A waveguide of width 2 with three bulges

x | 0 | 1 | 5 | 11 | 14 | 16 | 20 | 22 | 28
ceiling | 2 | 3 | 2 | 2 | 3 | 3 | 2 | 3 | 2
floor | 0 | −1 | 0 | 0 | −1 | −1 | 0 | −1 | 0

Two hard walls run straight between these heights, and level beyond them. Bound the eigenvalues λₙ of −∇² below the continuum.

Bounds are rounded outwards (lower ones down, upper ones up), and all levels with the potential V are rounded down. Gaps and percentages come from the printed numbers.

The continuum's edge is π²/4 = 2.467401. A cross-section of width w costs at least V = π²/w², so the lowest level of −f″ + Vf is a lower bound. Trial states f(x) times the local transverse ground state instead see W = V + (π²(a² + ab + b²)/3 + (a − b)²/4)/w², where a and b are the floor's and ceiling's slopes. So every level of −f″ + Wf is an upper bound (Born–Huang).

x | w | a, b | Ww²
0 to 1 | 2 to 4 | −1, 1 | 4π²/3 + 1 = 14.16
1 to 5 | 4 to 2 | 1/4, −1/4 | 49π²/48 + 1/16 = 10.14
5 to 11 | 2 | 0, 0 | π² = 9.870
11 to 14 | 2 to 4 | −1/3, 1/3 | 28π²/27 + 1/9 = 10.35
14 to 16 | 4 | 0, 0 | π² = 9.870
16 to 20 | 4 to 2 | 1/4, −1/4 | 49π²/48 + 1/16 = 10.14
20 to 22 | 2 to 4 | −1/2, 1/2 | 13π²/12 + 1/4 = 10.94
22 to 28 | 4 to 2 | 1/6, −1/6 | 109π²/108 + 1/36 = 9.989

At the energy edge − κ², the solution that decays on the left starts with f′/f = κ. By Sturm, a level lies lower exactly if f has a node or ends with f′/f < −κ. In unit steps, integrate with each step's least V at κ = 1.3, and with its largest W at κ = 1.2. The integration carries unrounded values.

to x | w there | least V | f′/f | largest W | f′/f
1 | 4 | 0.617 | 0.476 | 3.540 | 1.567
2 | 7/2 | 0.617 | 0.204 | 0.828 | 0.505
3 | 3 | 0.806 | 0.193 | 1.126 | 0.403
4 | 5/2 | 1.097 | 0.410 | 1.622 | 0.674
5 | 2 | 1.579 | 0.791 | 2.534 | 1.168
6 | 2 | 2.467 | 1.254 | 2.467 | 1.197
7 | 2 | 2.467 | 1.297 | 2.467 | 1.200
8 | 2 | 2.467 | 1.300 | 2.467 | 1.200
9 | 2 | 2.467 | 1.300 | 2.467 | 1.200
10 | 2 | 2.467 | 1.300 | 2.467 | 1.200
11 | 2 | 2.467 | 1.300 | 2.467 | 1.200
12 | 8/3 | 1.388 | 0.867 | 2.587 | 1.245
13 | 10/3 | 0.888 | 0.530 | 1.455 | 0.774
14 | 4 | 0.617 | 0.231 | 0.931 | 0.375
15 | 4 | 0.617 | 0.049 | 0.617 | −0.072
16 | 4 | 0.617 | −0.114 | 0.617 | −0.600
17 | 7/2 | 0.617 | −0.323 | 0.828 | −2.280
18 | 3 | 0.806 | −0.434 | 1.126 | node
19 | 5/2 | 1.097 | −0.239 | 1.622 | –
20 | 2 | 1.579 | 0.494 | 2.534 | –
21 | 3 | 1.097 | 0.541 | 2.736 | –
22 | 4 | 0.617 | 0.236 | 1.216 | –
23 | 11/3 | 0.617 | 0.053 | 0.743 | –
24 | 10/3 | 0.734 | 0.009 | 0.899 | –
25 | 3 | 0.888 | 0.115 | 1.110 | –
26 | 8/3 | 1.097 | 0.366 | 1.405 | –
27 | 7/3 | 1.388 | 0.671 | 1.835 | –
28 | 2 | 1.813 | 0.964 | 2.497 | –

The first ends above −1.3 with no node, so no level is below 0.7774. The second has a node, so λ₁ ≤ 1.028. These and finer steps give these levels, where with V only the first is a bound:

step | levels with V | with W
1 | 0.7880, 0.8967, 1.039, 1.219, 1.429, 1.757, 1.853, 2.034, 2.360 | 0.9397, 1.196, 1.600, 1.630, 1.910, 2.247
1/4 | 0.8289, 0.9794, 1.158, 1.328, 1.566, 1.897, 2.036, 2.189 | 0.8760, 1.074, 1.360, 1.446, 1.715, 2.047, 2.318, 2.352
1/32 | 0.8426, 1.006, 1.203, 1.364, 1.610, 1.943, 2.102, 2.239 | 0.8608, 1.044, 1.302, 1.408, 1.666, 1.995, 2.237, 2.298

Cutting off a lead 1.5 widths down with a Robin wall of coefficient κ leaves a tail that costs at least its threshold minus κ². So λₙ is at least the smaller of that and the cut region's n-th level, which finite elements bound by Lehmann–Goerisch. The same functions, with tails that decay at the rate κ, give upper bounds. Binding is the edge minus the upper bound.

n | κ | lower | upper | binding/edge | gap/binding
1 | 1.268 | 0.856922 | 0.856923 | 65.3% | 6.2×10⁻⁵%
2 | 1.197 | 1.03413 | 1.03414 | 58.1% | 0.00070%
3 | 1.093 | 1.27150 | 1.27152 | 48.5% | 0.0017%
4 | 1.033 | 1.39812 | 1.39813 | 43.3% | 0.00094%
5 | 0.9032 | 1.65145 | 1.65146 | 33.1% | 0.0012%
6 | 0.6987 | 1.97902 | 1.97903 | 19.8% | 0.0020%
7 | 0.5261 | 2.19054 | 2.19055 | 11.2% | 0.0036%
8 | 0.4335 | 2.27940 | 2.27942 | 7.62% | 0.011%

Neumann cuts at x = 0 and 28 leave level 9 at or above 2.531, so exactly eight levels lie below the edge. Of the binding energies of the first eight, in steps of 1/32, V gives 101%, 102%, 106%, 103%, 105%, 107%, 132% and 122%, and W gives 100%, 99%, 97%, 99%, 98%, 97%, 83% and 90%.